Anticommutation bounds for the XY model in a field on a ring of 3 diamonds

With Pauli matrices X, Y, Z on 9 sites, H is the sum of
2XᵢXⱼ + YᵢYⱼ on i–j = 1–2, 1–3, 1–8, 1–9, 2–3, 2–4, 3–4, 4–5, 4–6, 5–6, 5–7, 6–7, 7–8, 7–9, 8–9
−Zᵢ on every site
Bound its lowest eigenvalue E₀.

Bounds, including those on the stars' eigenvalues, are rounded outwards (lower ones down, upper ones up). Percentages come from the printed bounds.

The 39 terms alone give E₀ ≥ −15×2 − 24×1 = −54. If strings P anticommute in pairs, (Σ cP)² = Σ c². Split H into such groups, and add up their minima:
  2X₁X₂ + Y₁Y₃ ≥ −√5
  Y₁Y₂ + 2X₁X₉ ≥ −√5
  2X₁X₃ + Y₁Y₈ − Z₁ ≥ −√6
  2X₁X₈ + Y₁Y₉ ≥ −√5
  2X₂X₃ + Y₂Y₄ − Z₂ ≥ −√6
  Y₂Y₃ + 2X₃X₄ − Z₃ ≥ −√6
  2X₂X₄ + Y₄Y₆ ≥ −√5
  Y₃Y₄ + 2X₄X₆ − Z₄ ≥ −√6
  2X₄X₅ + Y₅Y₆ − Z₅ ≥ −√6
  Y₄Y₅ + 2X₅X₇ ≥ −√5
  2X₅X₆ + Y₆Y₇ − Z₆ ≥ −√6
  Y₅Y₇ + 2X₆X₇ ≥ −√5
  2X₇X₈ + Y₈Y₉ − Z₈ ≥ −√6
  Y₇Y₈ + 2X₇X₉ − Z₇ ≥ −√6
  Y₇Y₉ + 2X₈X₉ − Z₉ ≥ −√6
So E₀ ≥ −6×√5 − 9×√6 ≥ −35.462.

Halving some terms between two groups does better:
  2X₁X₂ + Y₂Y₄ − Z₂ ≥ −√6
  Y₁Y₂ + 2X₁X₈ − 0.5Z₁ ≥ −√5.25
  2X₁X₃ + Y₁Y₈ − 0.5Z₁ ≥ −√5.25
  Y₁Y₃ + 2X₂X₃ − 0.5Z₃ ≥ −√5.25
  2X₁X₉ + Y₇Y₉ − 0.5Z₉ ≥ −√5.25
  Y₁Y₉ + 2X₈X₉ − 0.5Z₉ ≥ −√5.25
  Y₂Y₃ + 2X₃X₄ − 0.5Z₃ ≥ −√5.25
  2X₂X₄ + Y₄Y₆ − 0.5Z₄ ≥ −√5.25
  Y₃Y₄ + 2X₄X₅ − 0.5Z₄ ≥ −√5.25
  Y₄Y₅ + 2X₅X₇ − Z₅ ≥ −√6
  2X₄X₆ + Y₅Y₆ − 0.5Z₆ ≥ −√5.25
  2X₅X₆ + Y₆Y₇ − 0.5Z₆ ≥ −√5.25
  Y₅Y₇ + 2X₇X₉ − 0.5Z₇ ≥ −√5.25
  2X₆X₇ + Y₇Y₈ − 0.5Z₇ ≥ −√5.25
  2X₇X₈ + Y₈Y₉ − Z₈ ≥ −√6
So E₀ ≥ −3×√6 − 12×√5.25 ≥ −34.844.

Or split H into stars, each with the field on a site and half of each of its bonds. Their lowest eigenvalues are at least −4.293 for {1,4,7} and −3.384 for {2,3,5,6,8,9}, so E₀ ≥ −33.183.

From above, take a stabilizer state with X₁X₂ = X₁X₃ = X₁X₈ = X₁X₉ = X₂X₄ = X₄X₅ = X₄X₆ = X₅X₇ = −1. Then X₃X₄ = X₁X₂·X₁X₃·X₂X₄ = −1, X₆X₇ = X₄X₅·X₄X₆·X₅X₇ = −1, X₇X₈ = X₁X₂·X₁X₈·X₂X₄·X₄X₅·X₅X₇ = −1, X₇X₉ = X₁X₂·X₁X₉·X₂X₄·X₄X₅·X₅X₇ = −1, X₂X₃ = X₁X₂·X₁X₃ = +1 (frustrated), X₅X₆ = X₄X₅·X₄X₆ = +1 (frustrated) and X₈X₉ = X₁X₈·X₁X₉ = +1 (frustrated). The other 24 terms average 0, as each anticommutes with one of these (Y₁Y₂ with X₁X₃, Y₁Y₃ with X₁X₂, Y₁Y₈ with X₁X₂, Y₁Y₉ with X₁X₂, Y₂Y₃ with X₁X₂, Y₂Y₄ with X₁X₂, Y₃Y₄ with X₁X₃, Y₄Y₅ with X₂X₄, …). So E₀ ≤ −12×2 + 3×2 = −18.

Diagonalization certifies −20.51085 ≤ E₀ ≤ −20.51084. Relative to that upper bound, the groups are 70% off, the stars 62% and the stabilizer state 12%. A moment bound minimizes ⟨H⟩ requiring only ⟨O†O⟩ ≥ 0, for O in the span of 1 and:
  the 27 single Paulis (17 moments after symmetry): E₀ ≥ −27.001, 32% off
  the 39 terms, knowing only which anticommute (Lovász): E₀ ≥ −34.728, 69% off
  the terms, with their true products (52 moments): E₀ ≥ −22.542, 9.9% off
  + all strings on a site or bond (143 moments, 0.3 s): E₀ ≥ −20.735, 1.1% off
  + products of touching terms (257 moments, 2 s): E₀ ≥ −20.549, 0.19% off
  + products of any two terms (897 moments, 98 s): E₀ ≥ −20.51085, <0.001% off

Uncertified means of each type of term:
term | Lovász | last relaxation | a ground state
XX | −0.864 | −0.523 | −0.523
YY | −0.432 | −0.148 | −0.148
Z | 0.259 | 0.291 | 0.291